Temple and Schur bounds for Fe₄ as a sulfide-bridged cubane

All 4 sites are Fe³⁺ (s = 5/2). H = Σ J Sᵢ·Sⱼ over 6 bonds (model values, cm⁻¹):
J = 230 on 1–4
J = 220 on 1–2
J = 200 on 1–3, 2–3, 2–4, 3–4
Bound E(S), the lowest energy of total spin S, and find the ground state's spin.

Bounds are rounded outwards (lower ones down, upper ones up), and the squared elements w and the terms of Schur's sum are rounded up. Errors and differences come from the printed numbers.

With S(…) summing spins, H is H₀ = 200 S₂·S₄ + 220 S₁·S(2,4) + 200 S(1,2,4)·S₃ plus V = 10 S₁·S₄. If S(2,4) and S(1,2,4) have spins a and b, H₀ has Kambe's levels ε = −10 a(a+1) + 10 b(b+1) + 100 S(S+1) − 3587.5. Also 10 S₁·S₄ ≥ −10×(5/2)×(5/2 + 1) = −87.5.

By Weyl, a sector's nth level is at least its nth ε − 87.5; ρ is this bound for n = 2. Its first Kambe state has ⟨H⟩ = η ≥ E, where each bond of V adds J × projection factors × the dot product of the groups it joins. V's squared elements w to other states follow from 6j symbols, and only nonzero ones are listed. Temple gives E ≥ η − Σw/(ρ − η) if η < ρ. The Schur complement gives E ≥ L if L < ρ and Σ w/(ε − 87.5 − L) ≤ η − L.

S = 0, 6 multiplets: (a, b) = (5, 5/2) at ε = −3800, (4, 5/2) at −3700, (3, 5/2) at −3620, (2, 5/2) at −3560, …
  η = −3800 + 10×(1/2)×(−15) = −3875, and ρ = −3787.5.
  To (4, 5/2) at −3700: w = 10²×275/144 < 191
  Temple: E ≥ −3875 − 191/87.5 ≥ −3877.19.
  Schur: L = −3877.14 works, as 191/89.64 ≤ 2.131 ≤ 2.14.

S = 1, 15 multiplets: (a, b) = (5, 5/2) at ε = −3600, (4, 3/2) at −3550, (5, 7/2) at −3530, (4, 5/2) at −3500, …
  η = −3600 + 10×(1/2)×(−15) = −3675, and ρ = −3637.5.
  To (4, 5/2) at −3500: w = 10²×275/144 < 191
  Temple: E ≥ −3675 − 191/37.5 ≥ −3680.10.
  Schur: L = −3677.14 works, as 191/89.64 ≤ 2.131 ≤ 2.14.

Diagonalization certifies −3876.54394 ≤ E(0) ≤ −3876.54393. Errors from that upper end, relative to η − E ≈ −3875 + 3876.54393 = 1.54393, with Schur and Ritz keeping the lowest Kambe states exactly:
  Weyl: ≥ −3887.5 (710%)
  Temple: ≥ −3877.19 (42%)
  1 state: ≥ −3877.14 (39%), ≤ −3875 (100%)
  2 states: ≥ −3876.556 (0.78%), ≤ −3876.509 (2.3%)
  3 states: ≥ −3876.54413 (0.013%), ≤ −3876.54332 (0.040%)
Second-order perturbation theory, −3875 − 191/100 ≈ −3876.91, is too low by 24% of η − E.

For other spins Weyl gives E(2) ≥ −3287.5 from (5, 5/2), E(3) ≥ −2687.5 from (5, 5/2), E(4) ≥ −1887.5 from (5, 5/2), and no less for the rest. So S = 0 is lowest, by between −3677.14 + 3876.54393 = 199.40393 and −3675 + 3876.54394 = 201.54394 cm⁻¹.